Hydrogen in a hard sphere with a field gradient and a magnetic field

In atomic units and without spin, H = ½(p + A)² − 1/r − 0.007(2z² − x² − y²), with A = 0.1(−y, x, 0), in the continuum ball r < 6, with ψ = 0 at its wall. Enclose E, the lowest level with L_z = 0 and odd parity in z. Levels are counted within that sector.

Bounds are rounded outwards (lower ones and floors down, upper ones up). Gaps come from the printed numbers.

Split off U = −0.007(2z² − x² − y²) + 0.005(x² + y²), which is at least −0.504 in the ball. The rest, including 0.1L_z, separates, and local energies bound its first levels:
level | orbital | at least | with U = −0.504
1 | 2p | −0.0556 | −0.5596
2 | 4f | 0.4215 | −0.0825
3 | 3p | 0.4215 | −0.0825
4 | 6h | 0.9829 | 0.4789

Try f = r(6 − r)Y(1, 0), where Y(ℓ, m) are normalized spherical harmonics with Condon–Shortley signs.
  (2z² − x² − y²)Y(1, 0) = r²[(4/5)Y(1, 0) + (6√21/35)Y(3, 0)], and ⟨r²⟩ = 15.
  (x² + y²)Y(1, 0) = r²[(2/5)Y(1, 0) − (2√21/35)Y(3, 0)], and ⟨r²⟩ = 15.
With ⟨½p²⟩ = 7/24 and ⟨1/r⟩ = 7/24, E ≤ 7/24 − 7/24 − 0.084 + 0.03 ≤ −0.0540, and the variance is 0.04760. Temple's bound E ≥ ⟨H⟩ − variance/(ρ − ⟨H⟩) needs a floor ρ under level 2 but above ⟨H⟩, and −0.0825 is too low.

To raise it, replace U by sU − 0.504(1 − s), so that every level rises with s. A floor ρ for one level then stays valid at larger s. There, each negative root of (H − ρ)v = μ(H − ρ)²v in a basis gives a floor ρ + 1/μ for one of the levels below (Lehmann). With 56 polynomials, and each s chosen beforehand from their Ritz values:
s | floor used | new floors, from level 1 | seconds, given the matrices
1 | 0.4789 for level 4 | −0.1107, 0.3024, 0.4571 | 0.002
With ρ = 0.3024 as the floor for level 2, the single function f gives E ≥ −0.05400 − 0.04760/0.3564 ≥ −0.19. Four orthogonal functions, each normalized, do better:
function | row of H | row of H² | coefficient
r(6 − r)Y(1, 0) | −0.05400, 0.14704, −0.11289, 0 | 0.050516, 0.145125, −0.066147, −0.060235 | 50
r(6 − r)(r − 15/4)Y(1, 0) | 0.14704, 0.48208, −0.08744, −0.08401 | 0.145125, 0.709936, −0.149500, −0.259209 | −9
r³(6 − r)Y(3, 0) | −0.11289, −0.08744, 0.50795, 0.35344 | −0.066147, −0.149500, 0.608340, 1.513543 | 9
r³(6 − r)(r − 9/2)Y(3, 0) | 0, −0.08401, 0.35344, 1.57171 | −0.060235, −0.259209, 1.513543, 5.757296 | −2
That mixture has ⟨H⟩ ≈ −284.04065/2666 ≈ −0.106542, ⟨H²⟩ ≈ 38.401668/2666 ≈ 0.0144042 and variance 0.003053, so −0.1141 ≤ E ≤ −0.1065.

Lehmann's lower bound is Temple's for the best mixture. Here it and Ritz's upper bound use polynomials in r, x, y and z that vanish at the wall, and Δ ≈ 0.413 is the distance to level 2.
degree | functions | Lehmann from −0.0825 | Lehmann from 0.3024 | Ritz | gap/Δ | seconds, given the matrices
2 | 1 | no bound | −0.19 | −0.05 | 0.34 | 0.003
3 | 2 | −1.5 | −0.121 | −0.091 | 0.073 | 0.003
4 | 4 | −0.37 | −0.1124 | −0.1068 | 0.014 | 0.003
5 | 6 | −0.129 | −0.11080 | −0.11018 | 0.0015 | 0.003
6 | 9 | −0.1199 | −0.11065 | −0.11052 | 3.1e-4 | 0.003
8 | 16 | −0.11082 | −0.1106332 | −0.1106307 | 6.1e-6 | 0.003
10 | 25 | −0.1106336 | −0.110632118 | −0.110632029 | 2.2e-7 | 0.003

The best function has ⟨2z² − x² − y²⟩ ≈ 13.1 (f has 12.0) and ⟨x² + y²⟩ ≈ 3.49 (f has 6.00), and its largest weights are 0.9675 on Y(1, 0), 0.0320 on Y(3, 0), 4.2e-4 on Y(5, 0) and 2.6e-6 on Y(7, 0) (uncertified).

Scaling the applied fields:
factor | steps in s | level 2's floor before | after | lower | upper
0.1 | 0 | 0.3711 | 0.3711 | −0.061373 | −0.061372
0.3 | 1 | 0.2703 | 0.3830 | −0.072585 | −0.072584
0.7 | 1 | 0.0687 | 0.3354 | −0.094169 | −0.094168
1 | 1 | −0.0825 | 0.3024 | −0.110633 | −0.110632
1.3 | 2 | −0.2337 | 0.2719 | −0.128307 | −0.128306